Anticommutation bounds for the Ising–Dzyaloshinskii–Moriya model on a 7-site fragment of the face-centred cubic lattice

With Pauli matrices X, Y, Z on 7 sites, H is the sum of
3ZᵢZⱼ + XᵢYⱼ − YᵢXⱼ on i–j = 1–2, 1–3, 1–4, 1–5, 1–6, 2–4, 2–6, 3–5, 3–6, 3–7, 4–6, 5–6, 5–7
Bound its lowest eigenvalue E₀.

Bounds, including those on the stars' eigenvalues, are rounded outwards (lower ones down, upper ones up). Percentages come from the printed bounds.

The 39 terms alone give E₀ ≥ −13×3 − 26×1 = −65. If strings P anticommute in pairs, (Σ cP)² = Σ c². Split H into such groups, and add up their minima:
  3Z₁Z₂ − Y₂X₄ + X₂Y₆ ≥ −√11
  X₁Y₂ − Y₁X₄ + 3Z₂Z₄ ≥ −√11
  −Y₁X₂ + X₁Y₃ + 3Z₁Z₅ ≥ −√11
  3Z₁Z₃ + X₁Y₄ − Y₁X₆ ≥ −√11
  −Y₁X₃ + 3Z₃Z₆ − Y₃X₇ ≥ −√11
  3Z₁Z₄ + X₂Y₄ + X₄Y₆ ≥ −√11
  X₁Y₅ + X₅Y₆ + 3Z₅Z₇ ≥ −√11
  −Y₁X₅ + 3Z₁Z₆ − Y₅X₆ ≥ −√11
  X₁Y₆ + 3Z₂Z₆ − Y₄X₆ ≥ −√11
  −Y₂X₆ + X₃Y₆ + 3Z₄Z₆ ≥ −√11
  3Z₃Z₅ − Y₃X₆ + X₃Y₇ ≥ −√11
  X₃Y₅ + 3Z₃Z₇ + X₅Y₇ ≥ −√11
  −Y₃X₅ + 3Z₅Z₆ − Y₅X₇ ≥ −√11
So E₀ ≥ −13×√11 ≥ −43.117.

Or split H into stars, each with half of each of one site's bonds. Their lowest eigenvalues are at least −7.904 for {1,6}, −4.965 for {2,4}, −6.425 for {3,5} and −3.562 for {7}, so E₀ ≥ −42.15.

From above, take a stabilizer state with Z₁Z₂ = Z₁Z₃ = Z₁Z₄ = Z₁Z₅ = Z₂Z₆ = Z₃Z₇ = −1. Then Z₃Z₆ = Z₁Z₂·Z₁Z₃·Z₂Z₆ = −1, Z₄Z₆ = Z₁Z₂·Z₁Z₄·Z₂Z₆ = −1, Z₅Z₆ = Z₁Z₂·Z₁Z₅·Z₂Z₆ = −1, Z₅Z₇ = Z₁Z₃·Z₁Z₅·Z₃Z₇ = −1, Z₁Z₆ = Z₁Z₂·Z₂Z₆ = +1 (frustrated), Z₂Z₄ = Z₁Z₂·Z₁Z₄ = +1 (frustrated) and Z₃Z₅ = Z₁Z₃·Z₁Z₅ = +1 (frustrated). The other 26 terms average 0, as each anticommutes with one of these (X₁Y₂ with Z₁Z₃, Y₁X₂ with Z₁Z₃, X₁Y₃ with Z₁Z₂, Y₁X₃ with Z₁Z₂, X₁Y₄ with Z₁Z₂, Y₁X₄ with Z₁Z₂, X₁Y₅ with Z₁Z₂, Y₁X₅ with Z₁Z₂, …). So E₀ ≤ −10×3 + 3×3 = −21.

Diagonalization certifies −24.37738 ≤ E₀ ≤ −24.37737. Relative to that upper bound, the groups are 77% off, the stars 73% and the stabilizer state 14%. A moment bound minimizes ⟨H⟩ requiring only ⟨O†O⟩ ≥ 0, for O in the span of 1 and:
  the 21 single Paulis (105 moments after symmetry): E₀ ≥ −42.894, 76% off
  the 39 terms, knowing only which anticommute (Lovász): E₀ ≥ −42.084, 73% off
  the terms, with their true products (400 moments): E₀ ≥ −26.057, 6.9% off
  + all strings on a site or bond (1294 moments, 0.8 s): E₀ ≥ −24.916, 2.2% off
  + products of touching terms (2644 moments, 10 s): E₀ ≥ −24.37738, <0.001% off
  + products of any two terms (3957 moments, 140 s): E₀ ≥ −24.37738, <0.001% off

Uncertified means of each type of term:
term | Lovász | last relaxation | a ground state
ZZ | −0.927 | −0.425 | −0.425
XY | −0.228 | −0.301 | −0.301
YX | 0.228 | 0.301 | 0.301